Quantum bond vibrations in a C₂₀H₁₄ skeleton with one five-membered ring, one six-membered ring, one seven-membered ring and one eight-membered ring

In a Su–Schrieffer–Heeger model without Coulomb terms, 20 π electrons in all, each of spin ½, move on 20 carbon atoms, bonded along 1–2–3–4–5–6–7–8–9–10–11–1, 2–20–19–18–3, 4–9, 5–17–16–15–14–13–12–6. The one-electron matrix h has −t on each of the 23 bonds, and each t is the coordinate of its own untruncated oscillator, with the potential (t − 1)²/κ and the quantum ω. In units of an unstrained bond's hopping, κ = 0.5 and ω = 0.05. Enclose the ground energy E, counted from the free oscillators' zero-point energy.

Bounds are rounded outwards (lower ones down, upper ones up), and both terms of a bond's energy are rounded so as to lower it. The tables' gaps come from the printed numbers.

At t = 1, det(x + h) = x²⁰ − 23x¹⁸ + 221x¹⁶ − 2x¹⁵ − 1159x¹⁴ + 30x¹³ + 3630x¹² − 176x¹¹ − 6964x¹⁰ + 516x⁹ + 8042x⁸ − 794x⁷ − 5240x⁶ + 608x⁵ + 1667x⁴ − 192x³ − 183x² + 14x + 1. The occupied Hückel levels are −2.495, −2.143, −1.836, −1.603, −1.536, −1.287, −1.094, −0.804, −0.507, −0.122, which before rounding give −26.852. A Lewis structure that doubles 1–11, 2–20, 3–4, 5–17, 6–12, 7–8, 9–10, 13–14, 15–16, 18–19, at t = 1.5, gives E ≤ −10·2.5 = −25.

At any geometry the electrons' energy is at least −tr|X|, with X = h − μ, and tr|X| ≤ tr(A + XA⁻¹X)/2 for every matrix A > 0. That is quadratic in the t's, so H lies above a set of softened harmonic oscillators. For μ = 0 and a diagonal A, each atom adds −A/2. A bond gains −ct², with c the mean of 1/A on its two atoms, and its ground energy is −c/(1 − κc) + (ω/2)(√(1 − κc) − 1).
A = 2, as in McClelland's bound, gives E ≥ −20·1 − 23(0.6667 + 0.0034) = −35.4123. Better, take A = 1.9 on the 14 atoms with two bonds and 2.3 on the six atoms with three bonds:
ten bonds of type 2–2: c = 10/19, 1 − κc = 14/19, energy −0.7143 − 0.0036
eight bonds of type 2–3: c = 210/437, 1 − κc = 332/437, energy −0.6326 − 0.0033
five bonds of type 3–3: c = 10/23, 1 − κc = 18/23, energy −0.5556 − 0.0029
So E ≥ −(14·1.9 + 6·2.3)/2 − 10·0.7179 − 8·0.6359 − 5·0.5585 = −35.2587.

From above, relaxing the bonds to t = 1 + κp, with p the bond order, moves the levels to −3.18, −2.76, −2.39, −2.10, −1.99, −1.66, −1.45, −1.04, −0.68, −0.34, at an elastic cost of 4.189. From the unrounded levels, that determinant gives E ≤ −30.994, and mixing in states with one phonon and one electron–hole pair gives E ≤ −31.026 (40 ms). The unrounded levels' HOMO–LUMO gap goes from 0.168 to 0.545. The tables give upper minus lower bound relative to the upper bound's gain over Hückel, here 4.174. The choice A = |X|, with μ at the Fermi level, makes the inequality exact at one geometry. At the relaxed one its diagonal is 1.63, 1.99, 1.95, 1.96, 1.94, 1.97, 1.72, 1.68, 2.02, 1.63, 1.74, 1.63, 1.68, 1.66, 1.66, 1.68, 1.63, 1.65, 1.73, 1.64. The first two rows are worked above, and each later bound is a separate certificate with a full matrix A.
A | E ≥ | gap
a number | −35.4123 | 105%
by number of bonds | −35.2587 | 101%
|X| with every t ≈ 1.29 | no bound: the oscillators are unstable | undefined
|X| at the relaxed geometry | −31.158 | 3.2%
optimized (70 ms) | −31.155 | 3.1%

At the relaxed geometry the comparison potential touches the true one and is convex, so for classical nuclei that geometry is the global minimum (to 10⁻⁶ in energy). The optimized A leaves frequencies of 0.42 to 0.88 times ω. Against the determinant it loses 0.161, 2.1% of that in the potential's minimum and 97.9% in zero-point energy, while the phonon admixture gains 0.032. Uncertified:
bonds | Hückel p | relaxed t | mean t in the lower bound
1–2 | 0.60 | 1.32 | 1.31
1–11 | 0.63 | 1.30 | 1.30
2–3 | 0.44 | 1.20 | 1.20
2–20 | 0.55 | 1.27 | 1.27
3–4 | 0.47 | 1.23 | 1.23
3–18 | 0.64 | 1.34 | 1.33
4–5 | 0.59 | 1.30 | 1.29
4–9 | 0.48 | 1.25 | 1.25
5–6 | 0.56 | 1.30 | 1.29
5–17, 6–12 | 0.39 | 1.17 | 1.18
6–7 | 0.61 | 1.30 | 1.30
7–8 | 0.67 | 1.35 | 1.35
8–9 | 0.58 | 1.29 | 1.28
9–10 | 0.54 | 1.26 | 1.26
10–11 | 0.68 | 1.36 | 1.35
12–13 | 0.81 | 1.43 | 1.42
13–14, 15–16 | 0.45 | 1.19 | 1.20
14–15 | 0.79 | 1.43 | 1.41
16–17 | 0.81 | 1.43 | 1.41
18–19 | 0.61 | 1.29 | 1.30
19–20 | 0.69 | 1.36 | 1.35

one change | range of relaxed t | E ≥, relaxed A | E ≥, optimized A | E ≤ | gap
ω = 0.03 | as above | −31.093 | −31.091 | −31.013 | 1.9%
ω = 0.3 | as above | −31.975 | −31.872 | −31.159 | 17%
ω = 0.5 | as above | −32.628 | −32.382 | −31.245 | 26%
ω = 1 | as above | −34.261 | −33.528 | −31.412 | 46%
κ = 0.1 | 1.04 to 1.08 | −27.720 | −27.719 | −27.680 | 4.7%
κ = 0.2 | 1.07 to 1.17 | −28.582 | −28.579 | −28.512 | 4.0%
κ = 0.3 | 1.11 to 1.25 | −29.441 | −29.438 | −29.347 | 3.6%
κ = 1.2 | 1.34 to 2.09 | −37.225 | −37.218 | −36.997 | 2.2%
κ = 1.5 | 1.40 to 2.38 | unstable | −39.861 | −39.610 | 2.0%